Two-electron density-matrix bounds for triplet CoO⁻, (12e, 8o)

The bond length is set to 1.60 Å. H is the Coulomb Hamiltonian of 12 electrons in the 8 natural orbitals of a ³B₁ CASSCF/cc-pVDZ solution, with 12 inner orbitals (8 a₁, 2 b₁, 2 b₂) kept full. This finite model is defined by its integrals in double precision, and its lower bounds say nothing about the continuum.

Orbitals (C2v labels; main atomic weights):
1 (b₁), 2 (b₂): π; O 2p 85%, Co 3d 14%
3 (a₁): σ; O 2p 52%, Co 3d 44%
4 (b₁), 5 (b₂): π*; Co 3d 86%, O 2p 13%
6 (a₁), 7 (a₂): Co 3dδ
8 (a₁): σ*; Co 3d 50%, O 2p 40%

The determinant Φ with occupations |22221210⟩ and unpaired spins up lies at −1456.0929 hartree. E is H's lowest triplet eigenvalue, in millihartree (mEh) from there, and −E will be called the correlation energy. How closely does each positivity condition bound E, and what does it forbid?

Energy bounds are rounded outwards (lower ones down, upper ones up). The gaps and percentages that follow come from the printed numbers, and are rounded down where marked ≥.

⟨H⟩ is linear in the one- and two-electron density matrices (the moments), so its minimum under conditions that every state obeys is a lower bound, here certified in interval arithmetic. The minimizing moments are called the optimum. With annihilators a, occupations n = a†a and their total N, ⟨B†B⟩ ≥ 0 for any linear combination B of monomials aa (D), a†a† (Q) or a†a (G). For aaa (T1) or a†aa (T2), the three-electron terms cancel in ⟨B†B + BB†⟩ ≥ 0. With S_z = S = 1, the sum rules are ⟨X(N↑ − 7)⟩ = ⟨X(N↓ − 5)⟩ = ⟨XS₊⟩ = 0 for X = 1 or a†a. They fix 21 ↑↑, 35 ↑↓ and 10 ↓↓ electron pairs, and 0, 3 and 3 hole pairs. The 804 distinct moments fill blocks of these sizes.
operators | A₁ | A₂ | B₁ | B₂
D, Q, ΔS_z = 0 | 18 | 14 | 16 | 16
D, Q, ΔS_z = ±1 | 5 | 7 | 8 | 8
G, ΔS_z = 0 | 36 | 28 | 32 | 32
G, ΔS_z = ±1 | 18 | 14 | 16 | 16
T1, ΔS_z = ±1/2 | 54 | 58 | 56 | 56
T1, ΔS_z = ±3/2 | 11 | 17 | 14 | 14
T2, ΔS_z = ±1/2 | 186 | 182 | 184 | 184
T2, ΔS_z = ±3/2 | 54 | 58 | 56 | 56

Full CI (96 ³B₁ functions) gives a state Ψ with the leading weights |22221210⟩ 0.406, |22212120⟩ 0.406, |22021212⟩ 0.044, |22012122⟩ 0.044, |22121211⟩ 0.023, |22112121⟩ 0.023 and occupations 1.975, 1.975, 1.722, 1.522, 1.522, 1.498, 1.498, 0.287. With such a weight, Φ may lie well above the Hartree–Fock determinant, which would make relative gaps look smaller. Another triplet has practically the same energy, so an optimum may resemble a mixture of states more than Ψ. Ψ proves E ≤ −144.551 and is numerically exact, so a lower bound's gap to that is its own slack. Among cheaper upper bounds, CISD (40 functions) gives −125.1 and CISDT (84 functions) gives −136.0, with excitations counted by orbital occupations.

In the ladder, Pauli caps each spin orbital at one electron. An eigenvalue is the least value of a condition's mean square over B with coefficients of norm 1, and the last column has those below −10⁻⁵ of the next two conditions, at each optimum.
conditions | E ≥ | gap | gap over −E | seconds | eigenvalues
D | −13258 | 13113.449 | 9072% | 0.4 | Q −4.1, G −21
D+Pauli | −11547 | 11402.449 | 7888% | 0.4 | Q −1.0, G −7.6
DQ | −479 | 334.449 | 231% | 0.6 | G −0.80, T1 −0.40
DG | −243.1 | 98.549 | 68% | 0.7 | Q −0.29, T1 −0.17
DQG | −160.50 | 15.949 | 11% | 0.9 | T1 −0.058, T2 −0.14
DQG+T1 | −151.96 | 7.409 | 5.1% | 1.8 | T2 −0.027
DQG+T2 | −145.602 | 1.051 | 0.73% | 8.8 | T1 −0.0026
DQG+T1+T2 | −145.536 | 0.985 | 0.68% | 9.9 | –

D alone lets orbital 7 [Co 3dδ] hold 3.88 electrons, and Pauli closes 13% of the D gap.

The D+Pauli optimum violates Q, for example on orbitals 1, 2 [π]. For B = a†₁↑a†₂↑, B†B = (1−n₁↑)(1−n₂↑) = 1 − n₁↑ − n₂↑ + n₁↑n₂↑ has the rounded mean 0.000 in Ψ, but −0.966 in that optimum. In all, Q closes 97% of the D+Pauli gap. Imposing this inequality alone gains next to nothing. All of Q on these 2 orbitals gives E ≥ −11432, or 1.0% of the gain from Q.

The DQ optimum violates G, for example on orbitals 2 [π], 3 [σ], 5 [π*] and 8 [σ*]. Take B₁ = a†₈↑a₃↑, B₂ = a†₅↓a₂↓ and B₃ = a†₃↓a₈↓.
rounded mean of | Ψ | DQ
B₁†B₁ = n₃↑(1−n₈↑) = n₃↑ − n₃↑n₈↑ | 0.832 | 0.729
B₂†B₂ = n₂↓(1−n₅↓) = n₂↓ − n₂↓n₅↓ | 0.473 | 0.666
B₃†B₃ = (1−n₃↓)n₈↓ = n₈↓ − n₃↓n₈↓ | 0.116 | 0.253
B₁†B₂ = a†₃↑a₈↑a†₅↓a₂↓ = −a†₃↑a†₅↓a₈↑a₂↓ | −0.020 | −0.058
B₁†B₃ = a†₃↑a₈↑a†₃↓a₈↓ = a†₃↑a†₃↓a₈↓a₈↑ | −0.263 | −0.432
B₂†B₃ = a†₂↓a₅↓a†₃↓a₈↓ = a†₂↓a†₃↓a₈↓a₅↓ | 0.043 | 0.372
For B = B₁ − B₂ + 2B₃, the last column gives ⟨B†B⟩ = 0.729 + 0.666 + 4×0.253 + 2×0.058 − 4×0.432 − 4×0.372 = −0.693, against 0.585 in Ψ. In all, G closes 95% of the DQ gap. Imposing this 3×3 block alone gives E ≥ −473, or 1.9% of the gain from G. All of G on these 4 orbitals gives E ≥ −457, or 6.9% of that gain.

The DG optimum violates Q, for example on orbital 7 [Co 3dδ]. For B = a†₇↑a†₇↓, B†B = (1−n₇↑)(1−n₇↓) = 1 − n₇↑ − n₇↓ + n₇↑n₇↓ has the mean 0.001 in Ψ, but −0.056 in that optimum. In all, Q closes 84% of the DG gap. Imposing this inequality alone gives E ≥ −242.5, or 0.7% of the gain from Q.

The DQG optimum violates T1, for example on orbitals 3 [σ], 4, 5 [π*] and 6, 7 [Co 3dδ]. Take B₁ = a₆↓a₄↓a₃↓, B₂ = a₇↓a₅↓a₃↓ and B₃ = a₇↓a₆↓a₅↓ (braces are anticommutators).
rounded mean of | Ψ | DQG
{B₁†, B₁} = n₃↓n₄↓n₆↓ + (1−n₃↓)(1−n₄↓)(1−n₆↓) = 1 − n₃↓ − n₄↓ − n₆↓ + n₃↓n₄↓ + n₃↓n₆↓ + n₄↓n₆↓ | 0.475 | 0.222
{B₂†, B₂} = n₃↓n₅↓n₇↓ + (1−n₃↓)(1−n₅↓)(1−n₇↓) | 0.475 | 0.222
{B₃†, B₃} = n₅↓n₆↓n₇↓ + (1−n₅↓)(1−n₆↓)(1−n₇↓) | 0.008 | −0.003
{B₁†, B₂} = [n₃↓ + (1−n₃↓)]a†₄↓a†₆↓a₇↓a₅↓ = a†₄↓a†₆↓a₇↓a₅↓ | 0.462 | 0.162
{B₁†, B₃} = −[n₆↓ + (1−n₆↓)]a†₃↓a†₄↓a₇↓a₅↓ = −a†₃↓a†₄↓a₇↓a₅↓ | −0.002 | 0.037
{B₂†, B₃} = −[n₅↓n₇↓ − (1−n₅↓)(1−n₇↓)]a†₃↓a₆↓ = (1 − n₅↓ − n₇↓)a†₃↓a₆↓ | 0.002 | −0.037
The last column's −0.003 for B₃ is already impossible, and the cross terms make it worse. For B = B₁ − B₂ − 2B₃, ⟨B†B + BB†⟩ = 0.222 + 0.222 − 4×0.003 − 2×0.162 − 4×0.037 − 4×0.037 = −0.188, against 0.074 in Ψ. In all, T1 closes 54% of the DQG gap. Imposing this 3×3 block alone gives E ≥ −160.22, or 3.3% of the gain from T1. All of T1 on these 5 orbitals gives E ≥ −159.67, or 9.7% of that gain.

The DQG optimum violates T2, for example on orbitals 6, 7 [Co 3dδ] and 8 [σ*]. For B = a†₈↑a₇↓a₆↓, {B†, B} = n₆↓n₇↓(1−n₈↑) + (1−n₆↓)(1−n₇↓)n₈↑ = n₈↑ + n₆↓n₇↓ − n₆↓n₈↑ − n₇↓n₈↑ has the mean 0.001 in Ψ, but −0.029 in that optimum. In all, T2 closes 93% of the DQG gap. Imposing this inequality alone gives E ≥ −160.32, or 1.2% of the gain from T2. All of T2 on these 3 orbitals gives E ≥ −160.28, or 1.5% of that gain.

The DQG+T1 optimum violates T2, for example on orbitals 3 [σ], 6, 7 [Co 3dδ] and 8 [σ*]. Take B₁ = a†₇↑a₇↓a₃↓, B₂ = a†₆↑a₆↓a₃↓ and B₃ = a†₃↑a₈↓a₃↓.
rounded mean of | Ψ | DQG+T1
{B₁†, B₁} = n₃↓(1−n₇↑)n₇↓ + (1−n₃↓)n₇↑(1−n₇↓) = n₇↑ − n₃↓n₇↑ + n₃↓n₇↓ − n₇↑n₇↓ | 0.062 | 0.062
{B₂†, B₂} = n₃↓(1−n₆↑)n₆↓ + (1−n₃↓)n₆↑(1−n₆↓) | 0.062 | 0.062
{B₃†, B₃} = (1−n₃↑)n₃↓n₈↓ + n₃↑(1−n₃↓)(1−n₈↓) | 0.023 | 0.007
{B₁†, B₂} = [n₃↓ + (1−n₃↓)]a†₆↑a†₇↓a₇↑a₆↓ = a†₆↑a†₇↓a₇↑a₆↓ | −0.001 | 0.001
{B₁†, B₃} = −[n₃↓ + (1−n₃↓)]a†₃↑a†₇↓a₈↓a₇↑ = −a†₃↑a†₇↓a₈↓a₇↑ | −0.019 | −0.021
{B₂†, B₃} = −[n₃↓ + (1−n₃↓)]a†₃↑a†₆↓a₈↓a₆↑ = −a†₃↑a†₆↓a₈↓a₆↑ | −0.019 | −0.021
For B = B₁ + B₂ + 3B₃, the last column gives ⟨B†B + BB†⟩ = 0.062 + 0.062 + 9×0.007 + 2×0.001 − 6×0.021 − 6×0.021 = −0.063, against 0.101 in Ψ. In all, T2 closes 87% of the DQG+T1 gap. Imposing this 3×3 block alone gives E ≥ −151.91, or 0.8% of the gain from T2. All of T2 on these 4 orbitals gives E ≥ −151.76, or 3.1% of that gain.

The optima's moments, here and above, are uncertified. In this selection, n with no arrow counts both spins, and S is an orbital's spin.
rounded mean of | Ψ | DQG+T1+T2 | DQG+T1 | DQG | DQ
n₁, n₂ | 1.975 | 1.972 | 1.960 | 1.959 | 1.681
n₃ | 1.722 | 1.726 | 1.740 | 1.726 | 1.497
n₄, n₅ | 1.522 | 1.507 | 1.496 | 1.496 | 1.328
n₆, n₇ | 1.498 | 1.510 | 1.506 | 1.492 | 1.981
n₈ | 0.287 | 0.297 | 0.337 | 0.380 | 0.524
a†₈↑a†₈↓a₃↓a₃↑ | −0.263 | −0.258 | −0.248 | −0.246 | −0.432
a†₈↑a†₈↓a₄↓a₄↑ | −0.018 | −0.019 | −0.028 | −0.037 | −0.056
a†₈↑a†₈↓a₆↓a₆↑ | −0.012 | −0.017 | −0.034 | −0.032 | −0.027
S₄·S₆ | 0.118 | 0.057 | 0.054 | 0.052 | 0.002
S₃·S₈ | −0.015 | −0.017 | −0.021 | −0.025 | −0.001

So −145.536 ≤ E ≤ −144.551. CISD provably holds at least 125.1/160.50 ≥ 77.9% of the correlation energy by DQG, and 125.1/145.536 ≥ 85.9% by DQG+T1+T2.